Moment hierarchy for a compass–Γ-type model on a six-coordinated hexagonal net, K = (1, 1), Γ = 1

Spins 1/2 with Pauli matrices σ = (X, Y, Z) sit on an infinite six-coordinated hexagonal net. Its 3D cell has three sites (A1 to A3), and A2(1,3,0) is A2 shifted by (1,3,0) cells. Each cell's nine bonds form two symmetry classes:
class 1, K₁ = 1: x-bonds A1–A2, A1–A2(1,3,0), A1–A3(0,0,1), A1–A3(−2,1,1), A2–A3, A2–A3(−3,−2,0) (making separate nets)
class 2, K₂ = 1: y-bonds A1–A1(1,1,0), A2–A2(1,0,0), A3–A3(0,1,0) (making chains)
H = Σ K σᵞᵢσᵞⱼ + Γ Σ (σᵅᵢσᵝⱼ + σᵝᵢσᵅⱼ) counts each bond once, with Γ = 1. Here γ is the bond's own axis, and α and β are the other two. Bound the ground-state energy per site, e.

Bounds and proved ranges are rounded outwards (lower ends down, upper ends up), and a tiny safety margin can shift even round values. Gaps and percentages come from the printed numbers.

Let k₁, k₂ be the means of ⟨σᵞσᵞ⟩ over each class and g₁, g₂ those of ⟨σᵅσᵝ + σᵝσᵅ⟩ over each class. Then e = 2k₁ + k₂ + 2g₁ + g₂. One bond is diagonal in Bell states, with levels −1, −1, −1, 3. Term by term, e ≥ −3 × 1 = −3.0000.

Any state bounds e from above. These repeat a unit along the given cell vectors, perhaps with commuting or disjoint gates on top, so that interval arithmetic can evaluate them on the infinite lattice.
optimized unit | repeated by | e ≤
six unentangled spins | (1,0,0) (0,1,0) (0,0,2) | −2.6457
six spins with 18 commuting gates exp(−iθSᶻSᶻ), one a bond, in local axes | (1,0,0) (0,1,0) (0,0,2) | −2.6493
one 12-site cluster | (1,2,0) (1,0,0) (0,0,2) | −2.6459
one 12-site cluster joined by three 4-site gates | (1,2,0) (1,0,0) (0,0,2) | −2.6468

The matrix ⟨P†Q⟩ over any list of operators is positive semidefinite in every state. A ground state averaged over symmetries keeps its energy, so entries can be equated under translations and 6 point operations, and many vanish or coincide by spin symmetries and time reversal. Optimizing over the remaining entries, or moments, is a semidefinite program, whose dual certificate is verified in interval arithmetic. The list is centred on A1, with 1 included, and reach is the sum of an operator's sites' distances from the centre, in bonds. For example, with A1, A2, A1(1,1,0), A3(0,0,1) as sites 0 to 3, the matrix's real part includes
P \ Q | X₀ | X₁ | X₃ | iZ₀Z₁ | iZ₀Z₃
X₀ | 1 | k₁ | k₁ | ⟨Y₀Z₁⟩ | ⟨Y₀Z₃⟩
X₁ | k₁ | 1 | ⟨X₁X₃⟩ | ⟨Y₀Z₃⟩ | 0
X₃ | k₁ | ⟨X₁X₃⟩ | 1 | 0 | ⟨Y₀Z₁⟩
iZ₀Z₁ | ⟨Y₀Z₁⟩ | ⟨Y₀Z₃⟩ | 0 | 1 | ⟨Z₁Z₃⟩
iZ₀Z₃ | ⟨Y₀Z₃⟩ | 0 | ⟨Y₀Z₁⟩ | ⟨Z₁Z₃⟩ | 1

rung | operators added (how many) | moments | e ≥ | relative gap to −2.6493 | uncertified k₁, k₂, g₁, g₂ | seconds
1 | X, Y, Z to reach 1 (21); H's own bond strings to reach 1 (18) | 87 | −3.0001 | 13% | −0.33, −0.33, −0.67, −0.67 | <0.1
2 | X, Y, Z to reach 2 (111) | 1053 | −3.0001 | 13% | −0.33, −0.33, −0.67, −0.67 | 0.5
3 | other Pauli strings on bonds to reach 1 (36) | 1053 | −2.8287 | 6.8% | −0.40, −0.20, −0.57, −0.70 | 0.7

Starting from rung 3's −2.8287, each group of operators is either dropped or extended by one shell:
operators | e ≥ if dropped | next reach (how many) | moments | e ≥ if extended
X, Y, Z | −3.0001 | not run | – | –
H's own bond strings | −2.8339 | not run | – | –
other Pauli strings on bonds | −3.0001 | not run | – | –

Rung 3 raises the −3.0000 found by hand to −2.8287, with a separate certificate that isn't printed. So −2.8287 ≤ e ≤ −2.6493, which is 0.0036 to 0.1830 below the unentangled state's −2.6457. Diagonalizing 9 sites with periods (1,2,0) (1,−1,0) (0,0,1) gives an uncertified −1.9025, which the upper bound rules out for the infinite lattice. Minimizing and maximizing a mean under rung 3 and e ≤ −2.6493 bounds it too.
symmetry-averaged mean | rung 3, uncertified | best trial state | proved range
k₁ | −0.395 | −0.649 | −0.801 to 0.046
k₂ | −0.202 | 0.089 | −0.609 to 0.295
g₁ | −0.570 | −0.296 | not run
g₂ | −0.696 | −0.848 | −1.102 to −0.194

At other values of Γ, rung 3 and a state with commuting gates, its repeating unit and angles chosen afresh for each row, give these bounds, beside the rung's uncertified means:
Γ | e ≥ | e ≤ | relative gap | k₁ | k₂ | g₁ | g₂
0.25 | −2.1189 | −2.0868 | 1.5% | −0.93 | −0.21 | −0.03 | −0.17
0.5 | −2.2205 | −2.1723 | 2.2% | −0.85 | −0.22 | −0.11 | −0.38
0.75 | −2.4436 | −2.3502 | 4.0% | −0.65 | −0.23 | −0.31 | −0.60
1.25 | −3.3387 | −3.0591 | 9.1% | −0.21 | −0.17 | −0.76 | −0.69
1.5 | −3.9147 | −3.5428 | 10% | −0.10 | −0.14 | −0.86 | −0.67
2 | −5.1521 | −4.6226 | 11% | −0.01 | −0.06 | −0.94 | −0.66